14 s and d bosons between the U(5) and O(6) limits: the lowest L = 8 level

In the interacting boson model of a nucleus, 14 bosons occupy one s and five d states. With n_d the number of d bosons, d̃_m = (−1)^m d_(−m) and T_k = [d† × d̃] coupled to rank k,
H = 11 n_d − Q·Q, Q = d†s + s†d̃,
in units of the quadrupole strength. Bound E, the lowest energy with angular momentum L = 8.

After allowing for any numerical error, bounds are rounded outwards (lower ones down, upper ones up), and gaps come from the printed numbers. In the pair matrices, diagonal elements are rounded down, and the others away from zero.

Q is a generator of O(6), and Q·Q = σ(σ + 4) − τ(τ + 3) in the labels of O(6) and O(5). So at L = 8, H = f − σ(σ + 4), with f = 11 n_d + τ(τ + 3), and E is at least the sum of the parts' minima. This L allows τ = 4, 5, 6, 7, 8, … with n_d = τ, τ + 2, …, and f is least at n_d = 4, τ = 4. With σ ≤ 14, E ≥ 72 − 252 ≥ −180.00. The two parts both conserve τ, and together are tridiagonal in n_d, since σ(σ + 4) = 14·18 − P†P with P = d̃·d̃ − s². At τ = 4 the diagonal is (−90, −76, −46, 0, 62, 140) and the off-diagonal −(√2340, √3360, √3060, √1824, √420), with no eigenvalue below −152.67. Next, τ = 5 has none below −135.48, τ = 6 none below −115.52 and τ = 7 none below −92.82, nor do the remaining τ. So E ≥ −152.67, which is sharp up to rounding, as these matrices are all of H.

H is also a sum over 91 pairs, once one-body terms are shared among 13 partners. On the pair states (s², d²) of spin 0, (sd, d²) of spin 2 and d² of spin 4, the pair Hamiltonian, rounded so that its lowest eigenvalues can only fall, is [−0.7693, −4.4722; −4.4722, 1.5384], [−1.6154, 0; 0, 1.5384] and 1.5384, with lowest eigenvalues ≥ −4.2342, −1.6154 and 1.5384. So E ≥ 91·(−4.2342) ≥ −385.32. Fixing ⟨L·L⟩ = 72 gives −221.26. That optimum is no state, since its unrounded moments give ⟨|d†s − s†d̃|²⟩ ≈ −182 and ⟨T₃·T₃⟩ ≈ −21.

Squares of one-body operators can't be negative, so they can be subtracted from H first, as can any multiple of L·L − 72, which vanishes in this sector. The best choice, rounded, is O₁†·O₁ + 2.8 T₃·T₃ + 0.28 (L·L − 72), with O₁ = −0.15 d†s + 0.21 s†d̃. The pair matrices become [−0.565, −4.3313; −4.3313, 12.0916], [−1.9033, 0; 0, −1.9084] and −1.9084, with lowest eigenvalues ≥ −1.9054, −1.9084 and −1.9084. So E ≥ 91·(−1.9084) ≥ −173.67. Unrounded, the bound is −173.35. Reoptimized, it falls to −177.66 without the squares of rank 2 and −181.81 without T₃·T₃, while any other one kind can be left out to these digits.

The lowest L = 8 states of the three symmetry limits, and diagonalization (351 states), give upper bounds. The relaxations' moments are uncertified.
source | bound on E | ⟨n_d⟩ | ⟨n_d²⟩ | ⟨Q·Q⟩
U(5) vibrator | ≤ −89.99 | 4.00 | 16.00 | 134.00
O(6) γ-soft rotor | ≤ −146.99 | 7.00 | 52.00 | 224.00
SU(3) rotor | ≤ −85.65 | 9.43 | 91.85 | 189.41
diagonalization | ≤ −152.66 | 6.01 | 38.64 | 218.75
with squares (40 ms) | ≥ −173.35 | 5.15 | 37.59 | 229.95
pairs and L·L (20 ms) | ≥ −221.26 | 5.32 | 74.51 | 279.80
So −152.67 ≤ E ≤ −152.66, with the lower bound from the tridiagonal matrices. Relative to the quadrupole energy 218.75, the gaps are 12% for the separate Casimirs, 31% for pairs with ⟨L·L⟩ fixed and 9.5% with squares. Those last two fix only the mean of L·L, and mixing 18/203 of the true L = 28 level into the L = 0 one meets that at the energy (18/203)·140.00 + (185/203)·(−193.15) ≈ −163.61, which no positivity condition could exclude.

Two lower bounds and the upper bound, for even L up to 8:
L | tridiagonal | with squares | E ≤
0 | −193.16 | −193.49 | −193.15
2 | −187.34 | −191.81 | −187.33
4 | −178.64 | −187.90 | −178.63
6 | −167.07 | −181.74 | −167.06
8 | −152.67 | −173.35 | −152.66
E(2) − E(0) lies between 5.81 and 5.83, and the ratio [E(4) − E(0)]/[E(2) − E(0)] between 2.49 and 2.50, which excludes a harmonic vibrator's 2 and a rigid rotor's 10/3.